What does it cost to align the spins of Np¹³⁺?

The neptunium ion Np¹³⁺ has 80 electrons and a fixed nucleus, with H = Σᵢ(−½∇ᵢ² − 93/rᵢ) + W (continuum, nonrelativistic, atomic units), where W sums 1/rᵢⱼ over 3160 pairs. Bound the lowest energy E(S) at total spin S = 0, 6, 12, 18, 24, 30, 35, 39 and 40, and compare it with the ground state's, E₀.

Bounds, including those on the percentage cost of full polarization, are rounded outwards (lower ones down, upper ones up). Gaps and percentages come from the printed numbers.

The Hartree–Fock determinant [Xe] 4f¹⁴ 5d¹⁰ 6s² ¹S gives E₀ ≤ −26289. A multiplet of spin S or more has a component with 40 + S electrons up and 40 − S down, which fill levels separately. Without W, shell n holds n² of each at −4324.5/n²:

S | up, by shell | down, by shell | Σ 1/(2n²) | E(S) ≥
0 | 1 + 4 + 9 + 16 + 10 | 1 + 4 + 9 + 16 + 10 | 22/5 | −38056
6 | 1 + 4 + 9 + 16 + 16 | 1 + 4 + 9 + 16 + 4 | 22/5 | −38056
12 | 1 + 4 + 9 + 16 + 22 | 1 + 4 + 9 + 14 | 1751/400 | −37861
18 | 1 + 4 + 9 + 16 + 25 + 3 | 1 + 4 + 9 + 8 | 103/24 | −37119
24 | 1 + 4 + 9 + 16 + 25 + 9 | 1 + 4 + 9 + 2 | 67/16 | −36218
30 | 1 + 4 + 9 + 16 + 25 + 15 | 1 + 4 + 5 | 287/72 | −34476
35 | 1 + 4 + 9 + 16 + 25 + 20 | 1 + 4 | 34/9 | −32674
39 | 1 + 4 + 9 + 16 + 25 + 24 | 1 | 10/3 | −28830
40 | 1 + 4 + 9 + 16 + 25 + 25 | 0 | 205/72 | −24626

This already excludes S = 40 for the ground state. Smearing the 80 electrons to Gaussians of width s lowers their repulsion, and their difference from a screening charge (charges q shaped like exp(−r²/a²)) has a positive Coulomb energy. Dropping that square gives Onsager's inequality W ≥ Σᵢu(rᵢ) − D, with u(r) = maxₛ[Σq erf(r/√(a² + s²))/r − 1/(√(2π)s)] and D = ΣΣqq′/√(π(a² + a′²)). That leaves independent electrons, whose lowest levels we add up. In −½∇² − 93/r + u with no condition on the spin, (q, a) = (3.5, 0.022), (14, 0.078), (34.4, 0.24), (27.7, 0.63) gives D ≤ 9534.63 and, per electron, the lower bounds 1s² −3813.23, 2s² −674.30, 2p⁶ −654.55, 3s² −178.60, 3p⁶ −168.58, 3d¹⁰ −149.38, 4s² −52.12, 4p⁶ −47.38, 4d¹⁰ −38.40, 4f¹⁴ −25.98, 5s² −17.81, 5p⁶ −15.89, 5d¹⁰ −12.46, 6s² −8.35, so E₀ ≥ −17173.34 − 9534.63 ≥ −26708.

Refitting the screening for each S, and taking a determinant of that spin, brackets each excitation energy:

S | determinant | E(S) ≤ | E(S) ≥ | E(S) − E₀
0 | [Xe] 4f¹⁴ 5d¹⁰ 6s² | −26289 | −26708 | 0 to 419
6 | [Xe] 4f¹⁴ 5d⁵ 5f⁷ | −26270 | −26687 | 0 to 438
12 | [Kr] 4d¹⁰ 4f¹² 5s 5p³ 5d⁵ 5f⁷ 6s 6p³ 6d² | −26198 | −26605 | 0 to 510
18 | [Kr] 4d⁹ 4f⁷ 5s 5p³ 5d⁵ 5f⁷ 5g³ 6s 6p³ 6d⁵ | −26040 | −26432 | 0 to 668
24 | [Ar] 3d¹⁰ 4s² 4p⁴ 4d⁵ 4f⁷ 5s 5p³ 5d⁵ 5f⁷ 5g⁹ 6s 6p³ 6d⁵ | −25780 | −26154 | 135 to 928
30 | [Ar] 3d⁶ 4s 4p³ 4d⁵ 4f⁷ 5s 5p³ 5d⁵ 5f⁷ 5g⁹ 6s 6p³ 6d⁵ 6f⁶ | −25001 | −25341 | 948 to 1707
35 | [Ne] 3s 3p³ 3d⁵ 4s 4p³ 4d⁵ 4f⁷ 5s 5p³ 5d⁵ 5f⁷ 5g⁹ 6s 6p³ 6d⁵ 6f⁷ 7s 7p³ | −24016 | −24315 | 1974 to 2692
39 | 1s² 2s 2p³ 3s 3p³ 3d⁵ 4s 4p³ 4d⁵ 4f⁷ 5s 5p³ 5d⁵ 5f⁷ 5g⁹ 6s 6p³ 6d⁵ 6f⁷ 6g⁴ 7s 7p³ | −21098 | −21332 | 4957 to 5610
40 | 1s 2s 2p³ 3s 3p³ 3d⁵ 4s 4p³ 4d⁵ 4f⁷ 5s 5p³ 5d⁵ 5f⁷ 5g⁹ 6s 6p³ 6d⁵ 6f⁷ 6g⁵ 7s 7p³ | −17165 | −17363 | 8926 to 9543

Here are the certificates for four of these rows. For S = 18, (q, a) = (3.8, 0.023), (15.5, 0.084), (30.8, 0.25), (29.1, 0.77) and D ≤ 8744.04 (the unrounded sum of self-energies near 250, 1141, 1514, 439 and cross terms near 763, 526, 162, 2043, 657, 1249). For S = 24, (q, a) = (3.5, 0.022), (13.9, 0.079), (25.7, 0.22), (35.7, 0.7) and D ≤ 8381.90 (the unrounded sum of self-energies near 222, 976, 1198, 726 and cross terms near 669, 459, 201, 1724, 795, 1411). For S = 35, (q, a) = (3.5, 0.022), (12.5, 0.079), (28.4, 0.29), (34.5, 0.84) and D ≤ 6989.42 (the unrounded sum of self-energies near 222, 789, 1110, 565 and cross terms near 602, 386, 162, 1333, 577, 1244). For S = 40, (q, a) = (3.3, 0.033), (13, 0.12), (30.2, 0.34), (33, 0.92) and D ≤ 5984.47 (the unrounded sum of self-energies near 132, 562, 1070, 472 and cross terms near 389, 329, 133, 1229, 522, 1147). Lower bounds on the filled levels:

subshell | S = 18 | S = 24 | S = 35 | S = 40
1s | 1↑ 1↓ −3828.70 | 1↑ 1↓ −3838.91 | 1↑ 1↓ −3890.50 | 1↑ −3993.96
2s | 1↑ 1↓ −689.04 | 1↑ 1↓ −698.32 | 1↑ 1↓ −743.36 | 1↑ −796.36
2p | 3↑ 3↓ −669.38 | 3↑ 3↓ −678.96 | 3↑ 3↓ −725.66 | 3↑ −786.40
3s | 1↑ 1↓ −192.40 | 1↑ 1↓ −199.57 | 1↑ −229.64 | 1↑ −251.25
3p | 3↑ 3↓ −182.45 | 3↑ 3↓ −189.82 | 3↑ −221.22 | 3↑ −245.21
3d | 5↑ 5↓ −163.44 | 5↑ 5↓ −171.24 | 5↑ −205.93 | 5↑ −233.45
4s | 1↑ 1↓ −62.32 | 1↑ 1↓ −66.66 | 1↑ −81.64 | 1↑ −90.74
4p | 3↑ 3↓ −57.63 | 3↑ 1↓ −62.03 | 3↑ −77.45 | 3↑ −87.24
4d | 5↑ 4↓ −48.83 | 5↑ −53.39 | 5↑ −69.88 | 5↑ −80.42
4f | 7↑ −36.99 | 7↑ −41.90 | 7↑ −60.29 | 7↑ −70.51
5s | 1↑ −22.83 | 1↑ −24.30 | 1↑ −31.09 | 1↑ −34.60
5p | 3↑ −20.75 | 3↑ −22.18 | 3↑ −28.99 | 3↑ −32.67
5d | 5↑ −16.97 | 5↑ −18.33 | 5↑ −25.17 | 5↑ −28.93
5f | 7↑ −12.17 | 7↑ −13.43 | 7↑ −20.17 | 7↑ −23.58
5g | 3↑ −7.30 | 9↑ −8.30 | 9↑ −14.06 | 9↑ −16.88
6s | 1↑ −10.06 | 1↑ −10.57 | 1↑ −13.04 | 1↑ −14.25
6p | 3↑ −9.20 | 3↑ −9.70 | 3↑ −12.05 | 3↑ −13.28
6d | 5↑ −7.69 | 5↑ −8.16 | 5↑ −10.29 | 5↑ −11.45
6f | empty | empty | 7↑ −8.07 | 7↑ −8.95
6g | empty | empty | empty | 5↑ −6.12
7s | empty | empty | 1↑ −6.86 | 1↑ −7.10
7p | empty | empty | 3↑ −6.42 | 3↑ −6.66

So E(18) ≥ −17687.61 − 8744.04 ≥ −26432, E(24) ≥ −17772.04 − 8381.90 ≥ −26154, E(35) ≥ −17324.94 − 6989.42 ≥ −24315 and E(40) ≥ −11377.69 − 5984.47 ≥ −17363. As −26154 > −26289, every ground state of Np¹³⁺ has S ≤ 23. S = 18 is not excluded: its determinant is 249 above the best one, but its gap is 392. Between neighbouring rows the bounds prove E(24) < E(30), E(30) < E(35), E(35) < E(39) and E(39) < E(40).

Each gap, split by evaluating the steps in the determinant, against its exchange energy X (uncertified):

S | gap | smearing loss | dropped square | the rest | X | gap/X
0 | 419 | 182 | 235 | 2 | 431 | 0.97
6 | 417 | 181 | 233 | 3 | 433 | 0.96
12 | 407 | 176 | 228 | 3 | 429 | 0.95
18 | 392 | 169 | 220 | 3 | 421 | 0.93
24 | 374 | 160 | 211 | 3 | 419 | 0.89
30 | 340 | 143 | 194 | 3 | 404 | 0.84
35 | 299 | 123 | 173 | 3 | 393 | 0.76
39 | 234 | 94 | 137 | 3 | 364 | 0.64
40 | 198 | 72 | 123 | 3 | 341 | 0.58

From S = 0 to 40 the antiparallel pairs, which no Fermi hole keeps apart, go from 1600 to 0, and the smearing loss from 42% to 21% of X. Full polarization costs between 33.9% and 35.8% of the total binding energy.